Which excitation classes a density-matrix bound needs: LiAsH₂ with As–H1 at 1.8 Å, (4e, 6o)

The model geometry is Cs, with these bond lengths in Å: Li–As 2.43; each As–H 1.54. Angles: H1–As–H2 91°, H1–As–Li 88°. From there As–H1 is set to 1.8 Å, the pieces moving rigidly. H is the Coulomb Hamiltonian of 4 electrons in the 6 natural orbitals of a singlet CASSCF/cc-pVDZ solution, with 17 inner orbitals kept full. This finite model is defined by its integrals in double precision, and its lower bounds say nothing about the continuum.

Orbitals (main atomic weights; outer means beyond the valence shells):
1: on As; As 4p 75%, As 4s 17%
2: σ(As–H1); H1 1s 49%, As 4p 49%
3: σ*(As–H1); As 4p 48%, H1 1s 46%
4: partly outer
5: outer As d
6: outer

The determinant Φ with occupations |220000⟩ lies at −2242.7636 hartree. E is H's lowest singlet eigenvalue, in millihartree (mEh) from there, and −E will be called the correlation energy. If operators are sorted by whether each index is filled or empty in Φ, which classes tighten the lower bound?

Energy bounds are rounded outwards (lower ones down, upper ones up). The gaps and percentages that follow come from the printed numbers.

⟨H⟩ is linear in the one- and two-electron density matrices (the moments), so its minimum under conditions that every state obeys is a lower bound, here certified in interval arithmetic. The minimizing moments are called the optimum. With annihilators a, occupations n = a†a and their total N, ⟨B†B⟩ ≥ 0 for any linear combination B of monomials aa (D), a†a† (Q) or a†a (G). For aaa (T1) or a†aa (T2), the three-electron terms cancel in ⟨B†B + BB†⟩ ≥ 0. The moments are spin-invariant, and obey the sum rules ⟨X(N − 4)⟩ = ⟨XS_z⟩ = 0 for X = 1 or a†a.

Full CI (105 singlet functions) gives a state Ψ with the leading weights |220000⟩ 0.954, |202000⟩ 0.023, |020200⟩ 0.0062, |021010⟩ 0.0019, |020020⟩ 0.0017, |110110⟩ 0.0016 and occupations 1.969, 1.939, 0.056, 0.019, 0.012, 0.005. Ψ proves E ≤ −45.7960 and is numerically exact, so a lower bound's gap to that is its own slack. DQG gives E ≥ −47.427 in 0.1 s, a gap of 1.631 mEh, or 3.6% of the correlation energy.

Write o for an annihilator on the filled orbitals 1 and 2, and v for one on the empty 3, 4, 5 and 6. The column Φ has ⟨B†B⟩, or ⟨B†B + BB†⟩, in Φ for a monomial B on distinct spin orbitals. Moments are uncertified. Barring one class of monomials from the B of DQG gives:
class | monomials | Φ | E ≥ without it | factor on the gap
oo (D) | C(4,2) = 6 | 1 | −51.19 | ×3.31
ov (D) | 4×8 = 32 | 0 | −50.94 | ×3.15
vv (D) | C(8,2) = 28 | 0 | −52.02 | ×3.82
o†o† (Q) | C(4,2) = 6 | 0 | −48.12 | ×1.42
o†v† (Q) | 4×8 = 32 | 0 | −47.526 | ×1.06
v†v† (Q) | C(8,2) = 28 | 1 | −48.12 | ×1.42
o†o (G) | 4×4 = 16 | 0 | −49.57 | ×2.31
o†v (G) | 4×8 = 32 | 0 | −82.0 | ×22.2
v†o (G) | 8×4 = 32 | 1 | −80.4 | ×21.2
v†v (G) | 8×8 = 64 | 0 | −50.58 | ×2.93

Without vv, the optimum violates D, for example on orbitals 2 [σ(As–H1)], 3 [σ*(As–H1)] and 5 [outer As d]. Take B₁ = a₂↓a₂↑, B₂ = a₃↓a₃↑ and B₃ = a₅↓a₅↑.
rounded mean of | Ψ | optimum
B₁†B₁ = n₂↑n₂↓ | 0.966 | 0.964
B₂†B₂ = n₃↑n₃↓ | 0.024 | 0.026
B₃†B₃ = n₅↑n₅↓ | 0.002 | 0.002
B₁†B₂ = a†₂↑a†₂↓a₃↓a₃↑ | −0.150 | −0.159
B₁†B₃ = a†₂↑a†₂↓a₅↓a₅↑ | −0.023 | −0.045
B₂†B₃ = a†₃↑a†₃↓a₅↓a₅↑ | 0.005 | −0.009
For B = B₁ + 4B₂ + 4B₃, the last column gives ⟨B†B⟩ = 0.964 + 16×0.026 + 16×0.002 − 8×0.159 − 8×0.045 − 32×0.009 = −0.508, against 0.158 in Ψ.

Without v†v†, the optimum violates Q, for example on orbitals 1 [on As], 2 [σ(As–H1)] and 3 [σ*(As–H1)]. Take B₁ = a†₃↑a†₃↓, B₂ = a†₂↑a†₂↓ and B₃ = a†₁↑a†₁↓.
rounded mean of | Ψ | optimum
B₁†B₁ = (1−n₃↑)(1−n₃↓) = 1 − n₃↑ − n₃↓ + n₃↑n₃↓ | 0.9685 | 0.9690
B₂†B₂ = (1−n₂↑)(1−n₂↓) = 1 − n₂↑ − n₂↓ + n₂↑n₂↓ | 0.0274 | 0.0266
B₃†B₃ = (1−n₁↑)(1−n₁↓) = 1 − n₁↑ − n₁↓ + n₁↑n₁↓ | 0.0122 | 0.0114
B₁†B₂ = a₃↓a₃↑a†₂↑a†₂↓ = a†₂↑a†₂↓a₃↓a₃↑ | −0.1496 | −0.1531
B₁†B₃ = a₃↓a₃↑a†₁↑a†₁↓ = a†₁↑a†₁↓a₃↓a₃↑ | −0.0325 | −0.0386
B₂†B₃ = a₂↓a₂↑a†₁↑a†₁↓ = a†₁↑a†₁↓a₂↓a₂↑ | 0.0051 | −0.0044
For B = B₁ + 5B₂ + 4B₃, the last column gives ⟨B†B⟩ = 0.9690 + 25×0.0266 + 16×0.0114 − 10×0.1531 − 8×0.0386 − 40×0.0044 = −0.1994, against 0.2967 in Ψ.

Without o†v, the optimum violates G, for example on orbitals 1 [on As], 2 [σ(As–H1)], 3 [σ*(As–H1)] and 4 [partly outer]. Take B₁ = a†₃↑a₂↑, B₂ = a†₂↓a₃↓ and B₃ = a†₁↑a₄↑.
rounded mean of | Ψ | optimum
B₁†B₁ = n₂↑(1−n₃↑) = n₂↑ − n₂↑n₃↑ | 0.967 | 0.947
B₂†B₂ = (1−n₂↓)n₃↓ = n₃↓ − n₂↓n₃↓ | 0.025 | 0.039
B₃†B₃ = (1−n₁↑)n₄↑ = n₄↑ − n₁↑n₄↑ | 0.009 | 0.030
B₁†B₂ = a†₂↑a₃↑a†₂↓a₃↓ = a†₂↑a†₂↓a₃↓a₃↑ | −0.150 | −0.177
B₁†B₃ = a†₂↑a₃↑a†₁↑a₄↑ = −a†₁↑a†₂↑a₄↑a₃↑ | 0.022 | 0.140
B₂†B₃ = a†₃↓a₂↓a†₁↑a₄↑ = −a†₁↑a†₃↓a₄↑a₂↓ | −0.004 | 0.003
For B = B₁ + 3B₂ − 3B₃, the last column gives ⟨B†B⟩ = 0.947 + 9×0.039 + 9×0.030 − 6×0.177 − 6×0.140 − 18×0.003 = −0.388, against 0.313 in Ψ.

Now add one three-index class to DQG. An eigenvalue is the least value of a condition's mean square over B with coefficients of norm 1, here at the DQG optimum (– if above −10⁻⁵).
class | monomials | Φ | eigenvalue | E ≥ | gap closed
ooo (T1) | C(4,3) = 4 | 1 | – | −47.427 | 0%
oov (T1) | C(4,2)×8 = 48 | 0 | – | −47.427 | 0%
ovv (T1) | 4×C(8,2) = 112 | 0 | −0.00005 | −47.426 | 0.1%
vvv (T1) | C(8,3) = 56 | 1 | – | −47.427 | 0%
o†oo (T2) | 4×C(4,2) = 24 | 0 | – | −47.427 | 0%
o†ov (T2) | 4×4×8 = 128 | 0 | −0.00021 | −47.420 | 0.4%
o†vv (T2) | 4×C(8,2) = 112 | 1 | – | −47.427 | 0%
v†oo (T2) | 8×C(4,2) = 48 | 1 | – | −47.427 | 0%
v†ov (T2) | 8×4×8 = 256 | 0 | −0.0018 | −46.938 | 30%
v†vv (T2) | 8×C(8,2) = 224 | 0 | −0.00075 | −47.384 | 2.6%

Within v†ov, the DQG optimum violates T2, for example on orbitals 1 [on As], 2 [σ(As–H1)], 3 [σ*(As–H1)] and 4 [partly outer]. Take B₁ = a†₃↓a₄↑a₂↑, B₂ = a†₄↓a₃↑a₁↑, B₃ = a†₃↓a₃↑a₁↑ and B₄ = a†₃↓a₃↑a₂↑, with {B₁†, B₂} = 0 (braces are anticommutators).
rounded mean of | Ψ | DQG
{B₁†, B₁} = n₂↑(1−n₃↓)n₄↑ + (1−n₂↑)n₃↓(1−n₄↑) = n₃↓ − n₂↑n₃↓ + n₂↑n₄↑ − n₃↓n₄↑ | 0.03071 | 0.03129
{B₂†, B₂} = n₁↑n₃↑(1−n₄↓) + (1−n₁↑)(1−n₃↑)n₄↓ | 0.03029 | 0.02960
{B₃†, B₃} = n₁↑n₃↑(1−n₃↓) + (1−n₁↑)(1−n₃↑)n₃↓ | 0.00289 | 0.00184
{B₄†, B₄} = n₂↑n₃↑(1−n₃↓) + (1−n₂↑)(1−n₃↑)n₃↓ | 0.00227 | 0.00173
{B₁†, B₃} = [(1−n₃↓) + n₃↓]a†₂↑a†₄↑a₃↑a₁↑ = a†₂↑a†₄↑a₃↑a₁↑ | 0.00343 | 0.00340
{B₁†, B₄} = [n₂↑(1−n₃↓) − (1−n₂↑)n₃↓]a†₄↑a₃↑ = (n₂↑ − n₃↓)a†₄↑a₃↑ | −0.00397 | −0.00451
{B₂†, B₃} = −[n₁↑n₃↑ − (1−n₁↑)(1−n₃↑)]a†₃↓a₄↓ = (1 − n₁↑ − n₃↑)a†₃↓a₄↓ | −0.00334 | −0.00330
{B₂†, B₄} = −[n₃↑ + (1−n₃↑)]a†₁↑a†₃↓a₄↓a₂↑ = −a†₁↑a†₃↓a₄↓a₂↑ | 0.00103 | 0.00207
{B₃†, B₄} = [n₃↑(1−n₃↓) − (1−n₃↑)n₃↓]a†₁↑a₂↑ = (n₃↑ − n₃↓)a†₁↑a₂↑ | 0.00037 | 0.00059
For B = B₁ − B₂ − 4B₃ + 4B₄, the last column gives ⟨B†B + BB†⟩ = 0.03129 + 0.02960 + 16×0.00184 + 16×0.00173 − 8×0.00340 − 8×0.00451 − 8×0.00330 − 8×0.00207 − 32×0.00059 = −0.00711, against 0.03756 in Ψ. Alone, this 4×4 block gives E ≥ −47.423, closing 0.2% of the gap.

Two classes in the same B also bring their cross terms. The best six of the 21 pairs within T1 or T2:
pair | their separate shares | E ≥ | gap closed
o†vv with v†ov | 0% and 30% | −46.641 | 48%
v†ov with v†vv | 30% and 2.6% | −46.741 | 42%
o†ov with v†ov | 0.4% and 30% | −46.769 | 40%
o†oo with v†ov | 0% and 30% | −46.887 | 33%
o†ov with v†vv | 0.4% and 2.6% | −46.900 | 32%
v†oo with v†ov | 0% and 30% | −46.936 | 30%

Across o†vv and v†ov, the DQG optimum violates T2, for example on orbitals 2 [σ(As–H1)], 3 [σ*(As–H1)], 4 [partly outer] and 5 [outer As d]. Take B₁ = a†₂↓a₅↑a₃↑, B₂ = a†₃↓a₅↑a₂↑, B₃ = a†₅↓a₄↑a₂↑ and B₄ = a†₅↓a₃↑a₂↑, with {B₁†, B₃} = 0.
rounded mean of | Ψ | DQG
{B₁†, B₁} = (1−n₂↓)n₃↑n₅↑ + n₂↓(1−n₃↑)(1−n₅↑) = n₂↓ − n₂↓n₃↑ − n₂↓n₅↑ + n₃↑n₅↑ | 0.961980 | 0.963969
{B₂†, B₂} = n₂↑(1−n₃↓)n₅↑ + (1−n₂↑)n₃↓(1−n₅↑) | 0.025642 | 0.025799
{B₃†, B₃} = n₂↑n₄↑(1−n₅↓) + (1−n₂↑)(1−n₄↑)n₅↓ | 0.008623 | 0.010232
{B₄†, B₄} = n₂↑n₃↑(1−n₅↓) + (1−n₂↑)(1−n₃↑)n₅↓ | 0.002408 | 0.003032
{B₁†, B₂} = −[n₅↑ + (1−n₅↑)]a†₃↑a†₃↓a₂↓a₂↑ = −a†₃↑a†₃↓a₂↓a₂↑ | 0.149615 | 0.151692
{B₁†, B₄} = [n₃↑ + (1−n₃↑)]a†₅↑a†₅↓a₂↓a₂↑ = a†₅↑a†₅↓a₂↓a₂↑ | −0.022804 | −0.034881
{B₂†, B₃} = [n₂↑ + (1−n₂↑)]a†₅↑a†₅↓a₄↑a₃↓ = a†₅↑a†₅↓a₄↑a₃↓ | 0.000400 | 0.000024
{B₂†, B₄} = −[n₂↑ + (1−n₂↑)]a†₅↑a†₅↓a₃↓a₃↑ = −a†₅↑a†₅↓a₃↓a₃↑ | −0.004945 | −0.007190
{B₃†, B₄} = [n₂↑(1−n₅↓) − (1−n₂↑)n₅↓]a†₄↑a₃↑ = (n₂↑ − n₅↓)a†₄↑a₃↑ | −0.001745 | −0.001975
For B = B₁ − 9B₂ − 2B₃ − 10B₄, the last column gives ⟨B†B + BB†⟩ = 0.963969 + 81×0.025799 + 4×0.010232 + 100×0.003032 − 18×0.151692 + 20×0.034881 + 36×0.000024 − 180×0.007190 − 40×0.001975 = −0.007356, against 0.131784 in Ψ. Alone, this 4×4 block gains next to nothing.

Across v†ov and v†vv, the DQG optimum violates T2, for example on orbitals 1 [on As], 2 [σ(As–H1)], 3 [σ*(As–H1)] and 5 [outer As d]. Take B₁ = a†₃↓a₅↑a₁↑, B₂ = a†₃↓a₅↑a₃↑, B₃ = a†₅↓a₅↑a₂↑ and B₄ = a†₅↓a₅↑a₁↑.
rounded mean of | Ψ | DQG
{B₁†, B₁} = n₁↑(1−n₃↓)n₅↑ + (1−n₁↑)n₃↓(1−n₅↑) = n₃↓ − n₁↑n₃↓ + n₁↑n₅↑ − n₃↓n₅↑ | 0.00303 | 0.00367
{B₂†, B₂} = n₃↑(1−n₃↓)n₅↑ + (1−n₃↑)n₃↓(1−n₅↑) | 0.00231 | 0.00216
{B₃†, B₃} = n₂↑n₅↑(1−n₅↓) + (1−n₂↑)(1−n₅↑)n₅↓ | 0.00233 | 0.00211
{B₄†, B₄} = n₁↑n₅↑(1−n₅↓) + (1−n₁↑)(1−n₅↑)n₅↓ | 0.00248 | 0.00166
{B₁†, B₂} = [(1−n₃↓)n₅↑ − n₃↓(1−n₅↑)]a†₁↑a₃↑ = −(n₃↓ − n₅↑)a†₁↑a₃↑ | −0.00023 | −0.00002
{B₁†, B₃} = −[n₅↑ + (1−n₅↑)]a†₁↑a†₅↓a₃↓a₂↑ = −a†₁↑a†₅↓a₃↓a₂↑ | −0.00086 | −0.00111
{B₁†, B₄} = −[n₁↑n₅↑ − (1−n₁↑)(1−n₅↑)]a†₅↓a₃↓ = (1 − n₁↑ − n₅↑)a†₅↓a₃↓ | 0.00192 | 0.00199
{B₂†, B₃} = −[n₅↑ + (1−n₅↑)]a†₃↑a†₅↓a₃↓a₂↑ = −a†₃↑a†₅↓a₃↓a₂↑ | −0.00019 | −0.00031
{B₂†, B₄} = −[n₅↑ + (1−n₅↑)]a†₃↑a†₅↓a₃↓a₁↑ = −a†₃↑a†₅↓a₃↓a₁↑ | −0.00011 | −0.00030
{B₃†, B₄} = [n₅↑(1−n₅↓) − (1−n₅↑)n₅↓]a†₂↑a₁↑ = (n₅↑ − n₅↓)a†₂↑a₁↑ | −0.00146 | −0.00164
For B = B₁ − B₂ − 2B₃ − 3B₄, the last column gives ⟨B†B + BB†⟩ = 0.00367 + 0.00216 + 4×0.00211 + 9×0.00166 + 2×0.00002 + 4×0.00111 − 6×0.00199 − 4×0.00031 − 6×0.00030 − 12×0.00164 = −0.00097, against 0.01042 in Ψ. Alone, this 4×4 block gains next to nothing.

From the best pair, classes are added according to the eigenvalue that they expose at the last optimum.
added | eigenvalue | spin-adapted operators | E ≥ | gap over −E | DQG gap closed | seconds
o†vv, v†ov | −0.0027 | 140 | −46.641 | 1.8% | 48% | 0.3
v†vv | −0.00050 | 228 | −46.388 | 1.3% | 64% | 0.6
o†ov | −0.00042 | 276 | −46.088 | 0.64% | 82% | 1
o†oo | −0.00029 | 286 | −45.8920 | 0.21% | 94% | 1.1
v†oo | −0.00010 | 306 | −45.8205 | 0.053% | 98% | 1.3
ooo, oov, ovv, vvv | not calculated | 396 | −45.8205 | 0.053% | 98% | 1.4

With 35% of the operators, o†vv and v†ov bring 49% of what all of T1 and T2 bring.